Seven particles with a Yukawa potential: the lowest level of each permutation symmetry

Seven particles of equal mass move in the three-dimensional continuum at zero total momentum, with H = Σpᵢ²/2m + Σv(rᵢⱼ) over 21 pairs and v(r) = −exp(−0.2r)/r. Units are ħ = m = 1. Functions of their positions are sorted by Young diagrams, from the symmetric [7] to the antisymmetric [1,1,1,1,1,1,1]. Bound the bottom E of the spectrum for each diagram. Which orderings follow?

Bounds are rounded outwards (lower ones down, upper ones up). Gaps come from the printed numbers.

Pairs. At zero total momentum H is the sum over pairs of ap² + v with a = 2/7 (Hall–Post), so an even pair is above that operator's lowest even level, and an odd pair above its lowest odd one (0 if there is none). These are at least −0.6911 and −0.0673. On average, even pairs outnumber odd ones by the diagram's content, Σ(column − row).
Stars. H is also half the sum, over each choice of a central particle, of the others moving independently around it in ap² + v with a = 1/6 (Lévy-Leblond). They must fill its levels as if each column of the diagram were one kind of fermion. Let Fₙ be the sum of the lowest n states; labels such as 1p count the levels within a partial wave. A column of length n then contributes [(7 − n)Fₙ + nFₙ₋₁]/2. The lowest states are at or above −1.3096 (1s), −0.2101 (2s), −0.2050 (1p ×3) and −0.0365 (3s).
diagram | content | even, odd pairs | pairs: E ≥
[7] | 21 | 21, 0 | −14.52
[6,1] | 14 | 17.5, 3.5 | −12.33
[5,2] | 9 | 15, 6 | −10.78
[5,1,1] | 7 | 14, 7 | −10.15
[4,3] | 6 | 13.5, 7.5 | −9.84
[4,2,1] | 3 | 12, 9 | −8.90
[4,1,1,1] | 0 | 10.5, 10.5 | −7.97
[3,3,1] | 1 | 11, 10 | −8.28
[3,2,2] | −1 | 10, 11 | −7.66
[3,2,1,1] | −3 | 9, 12 | −7.03
[3,1,1,1,1] | −7 | 7, 14 | −5.78
[2,2,2,1] | −6 | 7.5, 13.5 | −6.10
[2,2,1,1,1] | −9 | 6, 15 | −5.16
[2,1,1,1,1,1] | −14 | 3.5, 17.5 | −3.60
[1,1,1,1,1,1,1] | −21 | 0, 21 | −1.42
Stars beat pairs for none of these; for [1,1,1,1,1,1,1] they give 3.5 F₆ ≥ −7.60.

Upper bounds come from one determinant for each column, a product that has exactly that symmetry because the columns fill nested sets of oscillator orbitals, the lowest being exp(−r²/2s), filled in the order x, y, z, xx, xy, xz, yy, …. With Q quanta, their internal kinetic energy is (Q + 9)/2s, and their potential energy is a sum of Talmi integrals Iₖ, the means of v in the densities r²ᵏ exp(−r²/2s). As v is concave in r², any tangent α + λr² lies above it, and that solvable problem bounds E from the same side (envelope theory). The gap to the best lower bound is relative to the size of the lower bound.
diagram | Q | ⟨V⟩ | s | E ≤ | envelope: E ≤ | gap
[7] | 0 | 21I₀ | 0.295 | −11.73 | −4.46 | 19%
[6,1] | 1 | (35/2)I₀ + (7/2)I₁ | 0.412 | −8.73 | −3.02 | 29%
[5,2] | 2 | (59/4)I₀ + (11/2)I₁ + (3/4)I₂ | 0.562 | −6.54 | −1.99 | 39%
[5,1,1] | 2 | 14I₀ + 7I₁ | 0.572 | −6.38 | −1.99 | 37%
[4,3] | 3 | (51/4)I₀ + 6I₁ + (9/4)I₂ | 0.749 | −4.93 | −1.25 | 50%
[4,2,1] | 3 | (23/2)I₀ + (17/2)I₁ + I₂ | 0.773 | −4.70 | −1.25 | 47%
[4,1,1,1] | 3 | (21/2)I₀ + (21/2)I₁ | 0.793 | −4.52 | −1.25 | 43%
[3,3,1] | 4 | (39/4)I₀ + (17/2)I₁ + (11/4)I₂ | 1.02 | −3.47 | −0.71 | 58%
[3,2,2] | 4 | 9I₀ + 10I₁ + 2I₂ | 1.05 | −3.36 | −0.71 | 56%
[3,2,1,1] | 4 | (33/4)I₀ + (23/2)I₁ + (5/4)I₂ | 1.07 | −3.24 | −0.71 | 54%
[3,1,1,1,1] | 5 | (27/4)I₀ + (109/8)I₁ − 2I₂ + (21/8)I₃ | 1.38 | −2.41 | −0.32 | 58%
[2,2,2,1] | 5 | 6I₀ + (25/2)I₁ + (5/2)I₂ | 1.45 | −2.21 | −0.32 | 64%
[2,2,1,1,1] | 6 | (81/16)I₀ + (231/16)I₁ − (33/16)I₂ + (57/16)I₃ | 1.84 | −1.64 | −0.04 | 68%
[2,1,1,1,1,1] | 7 | (25/8)I₀ + (67/4)I₁ − (35/8)I₂ + (11/2)I₃ | 2.48 | −1.03 | – | 71%
[1,1,1,1,1,1,1] | 9 | (157/8)I₁ − (31/4)I₂ + (73/8)I₃ | 4.95 | −0.22 | – | 85%

What follows. The bounds order 44 of the 105 pairs of diagrams, through chains of these steps: [7] is below [5,2], [5,1,1], [4,3], [4,2,1], [4,1,1,1], [3,3,1], [3,2,2] and [3,2,1,1]; [6,1] is below [4,1,1,1], [3,3,1], [3,2,2], [3,2,1,1], [3,1,1,1,1], [2,2,2,1] and [2,2,1,1,1]; [5,2] and [5,1,1] are below [3,1,1,1,1], [2,2,2,1], [2,2,1,1,1] and [2,1,1,1,1,1]; [4,3], [4,2,1] and [4,1,1,1] are below [2,1,1,1,1,1] and [1,1,1,1,1,1,1]; [3,3,1], [3,2,2], [3,2,1,1], [3,1,1,1,1], [2,2,2,1] and [2,2,1,1,1] are below [1,1,1,1,1,1,1].